Grand potential of free fermions on a three-dimensional net with coordination 3, 4 and 5 at T = 1/4

The infinite net has sites A, B, C and D in each cell (r₁,r₂,r₃). The bonds are A–B, A–B(1,0,0), A–C, A–D(1,0,−1), B–C, B–D, C–D(0,−1,0), D–D(0,0,1) and their translates, where a bare letter means cell 0. Spinless fermions hop with the one-particle matrix h, whose elements are −1 on every bond, with site energies 1 measured from the chemical potential. With Boltzmann's constant 1, bound W = 1/2 − T ln 2 − Ω, where Ω is the grand potential per site.

Bounds are rounded outwards (lower ones down, upper ones up), and the gaps between them come from the printed numbers.

Over h's eigenvalues ε, Ω = ⟨ε⟩/2 − T⟨ln 2cosh(ε/2T)⟩. So W is the mean of g(x) = (1/4) ln cosh(2√x) over the spectrum of x = h². As a sum of T ln(1 + x/ν²) over Matsubara frequencies ν, g has derivatives of alternating sign. The absolute entries of h map the site weights (2, 2, 2, 3) to (11, 11, 9, 15), at most 11/2 times as much, so x ≤ 121/4.

Summing the squares in a row of hᵏ gives the diagonal of h²ᵏ.
At A and B, h²: 5×1² = 5; h⁴: 5² + 3×2² + 10×1² = 47; h⁶: 12² + 2×11² + 7² + 2×6² + 3×3² + 10×2² + 19×1² = 593; h⁸: 47² + 38² + 35² + 32² + 20² + 19² + 17² + 16² + 14² + 2×13² + 3×12² + 4×8² + 6² + 6×4² + 16×3² + 16×2² + 35×1² = 8805.
At C, h²: 4×1² = 4; h⁴: 4² + 2² + 10×1² = 30; h⁶: 10² + 8² + 2×6² + 4×3² + 8×2² + 20×1² = 324; h⁸: 2×30² + 2×18² + 2×17² + 2×13² + 4×12² + 2×8² + 2×6² + 6×4² + 14×3² + 14×2² + 36×1² = 4454.
At D, h²: 6×1² = 6; h⁴: 6² + 7×2² + 12×1² = 76; h⁶: 16² + 2×13² + 2×12² + 10² + 2×6² + 6×3² + 12×2² + 24×1² = 1180; h⁸: 76² + 2×44² + 2×38² + 2×35² + 30² + 2×21² + 2×20² + 2×18² + 2×14² + 2×13² + 2×12² + 2×8² + 4×6² + 8×4² + 22×3² + 18×2² + 32×1² = 19936.

For k = 0, 1, …, the moments mₖ = ⟨xᵏ⟩ begin 1, 5, 50, 1345/2, 10500, 177380, 6272269/2, 114156297/2. The means of (121/4 − x)xᵏ begin 101/4, 405/4, 840, 78745/8, 140245, 4459221/2.

A Gauss, Radau or Lobatto rule replaces the spectrum by a few weighted nodes with the same moments up to order K, fixing none, one or both ends of x's range as nodes. The others are the roots of a polynomial that is orthogonal under the weight which vanishes at those ends. The rule integrates a Hermite interpolant of g, whose remainder has one sign, so rules with a node at 0 give lower bounds and the others upper bounds.
K = 1: Lobatto gives (101/121) g(0) + (20/121) g(121/4), so W ≥ 0.425.
   Gauss gives g(5), so W ≤ 0.945.
K = 2: Radau gives (1/2) g(0) + (1/2) g(10), so W ≥ 0.703.
   Radau gives 0.96227 g(405/101) + 0.0377323 g(121/4) ≈ 0.79679 + 0.09723, so W ≤ 0.895.
K = 3: Lobatto gives 0.4313 g(0) + 0.5559 g(224/27) + 0.01283 g(121/4) ≈ 0 + 0.704 + 0.033, so W ≥ 0.737.
   Gauss, from the roots of 10x² − 169x + 345, gives 0.7840 g(2.375) + 0.2160 g(14.52) ≈ 0.469 + 0.374, so W ≤ 0.843.
K = 4: Radau, from the roots of 138x² − 3020x + 11639, gives 0.29547 g(0) + 0.57996 g(4.993) + 0.12457 g(16.89) ≈ 0 + 0.547 + 0.234, so W ≥ 0.781.
   Radau, from the roots of 70134x² − 1046329x + 1862505, gives 0.7345 g(2.066) + 0.26153 g(12.853) + 0.004000 g(121/4) ≈ 0.4012 + 0.4235 + 0.0103, so W ≤ 0.835.
K = 5: Lobatto, from the roots of 745002x² − 15184848x + 53551847, gives 0.2719 g(0) + 0.57944 g(4.5362) + 0.14748 g(15.846) + 0.001142 g(121/4) ≈ 0 + 0.5167 + 0.2680 + 0.0029, so W ≥ 0.787.
   Gauss, from the roots of 6878x³ − 185050x² + 1163676x − 1191335, gives 0.5529 g(1.267) + 0.3597 g(7.564) + 0.08735 g(18.07) ≈ 0.217 + 0.432 + 0.171, so W ≤ 0.820.

Gaps are relative to the last row's midpoint, W ≈ 0.807, and some odd K are skipped.
K | W ≥ | W ≤ | gap/W
6 | 0.797 | 0.818 | 2.6%
7 | 0.799 | 0.812 | 1.6%
8 | 0.8030 | 0.8107 | 0.95%
10 | 0.8051 | 0.8083 | 0.40%
12 | 0.8059 | 0.8074 | 0.19%
14 | 0.80630 | 0.80691 | 0.076%
These rules and 14 exact moments took 0.5 s. The high-temperature series begins 5/2 − 50/3 + 2152/9 − 13600/3 ≈ −4308, with growing terms. At K = 8, knowing only x ≤ 121/2 gives W ≤ 0.8113, and having no ceiling W ≤ 0.8117, which multiply the gap by 1.1 and 1.1.

Now reverse the hopping's sign on the B–C bonds.
At A and B, h²: 5×1² = 5; h⁴: 5² + 2×3² + 3×2² + 8×1² = 63; h⁶: 15² + 13² + 2×12² + 11² + 6² + 5×4² + 3×3² + 5×2² + 19×1² = 985.
At C, h²: 4×1² = 4; h⁴: 4² + 2×3² + 2² + 8×1² = 46; h⁶: 3×12² + 10² + 4×4² + 4×3² + 4×2² + 20×1² = 668.
At D, h²: 6×1² = 6; h⁴: 6² + 7×2² + 12×1² = 76; h⁶: 16² + 2×13² + 2×12² + 10² + 2×6² + 6×4² + 6×3² + 6×2² + 24×1² = 1252.
The moments become 1, 5, 62, 1945/2, 16996, 317750, …, first differing at m₂. With the same K for both models, it takes K = 4 to prove that this raises Ω, by W ≤ 0.776 against the old bound, W ≥ 0.781.